Both bounds from the moments of r₁₂: masses 5 and 1 with the repulsion 1/(10r)

In the 3D continuum, two particles around a fixed centre have, in scaled units,
H = p₁²/10 + p₂²/2 − 1/r₁ − 1/r₂ + V, with V = 1/(10r₁₂).
Bound the lowest energy E.

Final and intermediate bounds are rounded outwards (lower ones down, upper ones up), with their terms rounded in the safe direction and Δ down. Gaps come from the printed bounds.

1. The bare state. Without V the ground state is φ = exp(−5r₁ − r₂), at −3, and the next level is 3/8 higher. That alone gives E ≥ −3. Convolving the two clouds gives u = r₁₂ the density −(625u/1728 − 625u²/144)e^(−2u) + (625u/1728 + 125u²/144)e^(−10u), so
⟨1/u⟩ = 205/216, ⟨u⟩ = 3323/2160, ⟨u²⟩ = 3.12, ⟨u³⟩ = 28321/3600, ⟨u⁴⟩ = 23.736, ⟨u⁵⟩ ≈ 83.4148.

2. Lower bounds. For any f(u), write ⟨f⟩φ as fφ plus a part orthogonal to φ. A state's overlap with the first is limited by its ⟨V⟩, and with the second by its excitation energy, through Cauchy–Schwarz. So E ≥ −3 + Δ whenever 0 < Δ < 3/8 and ⟨f⟩²/Δ ≥ ⟨f²/V⟩ + Var f/(3/8 − Δ).
f = 1 is Bazley's choice: ⟨1/V⟩ ≤ 15.385 allows Δ = 0.06499, so E ≥ −2.93501.
f = 1 − 0.23u: f² = 1 − 0.46u + 0.0529u², ⟨f⟩ ≥ 0.64616, ⟨f²/V⟩ ≤ 5.1939 and Var f ≤ 0.03985. As 0.64616²/0.07836 ≥ 5.1939 + 0.03985/(3/8 − 0.07836), E ≥ −2.92164.
f = 1 − 0.44u + 0.056u²: f² = 1 − 0.88u + 0.3056u² − 0.04928u³ + 0.003136u⁴, ⟨f⟩ ≥ 0.49781, ⟨f²/V⟩ ≤ 2.8885 and Var f ≤ 0.03860. As 0.49781²/0.08205 ≥ 2.8885 + 0.03860/(3/8 − 0.08205), E ≥ −2.91795.

3. Upper bounds. The trial state g(u)φ lies ⟨0.6g′² + Vg²⟩/⟨g²⟩ above −3.
g = 1: E ≤ −3 + 0.094908 ≤ −2.90509.
g = 1 + 0.09u: g² = 1 + 0.18u + 0.0081u² and g′² = 0.0081, so E ≤ −3 + (0.00486 + 0.11416)/1.3021 ≤ −2.90859.
A quadratic term would gain less than 0.0002 (uncertified).

Result: −2.91795 ≤ E ≤ −2.90859. Relative to the trial energy's rise above step 1, 0.09141, the gaps are 28.9% (constant f), 14.3% (linear f) and 10.2% (quadratic f). A large basis gives −2.90913 (uncertified), 0.00882 above the lower bound and 0.00054 below the upper.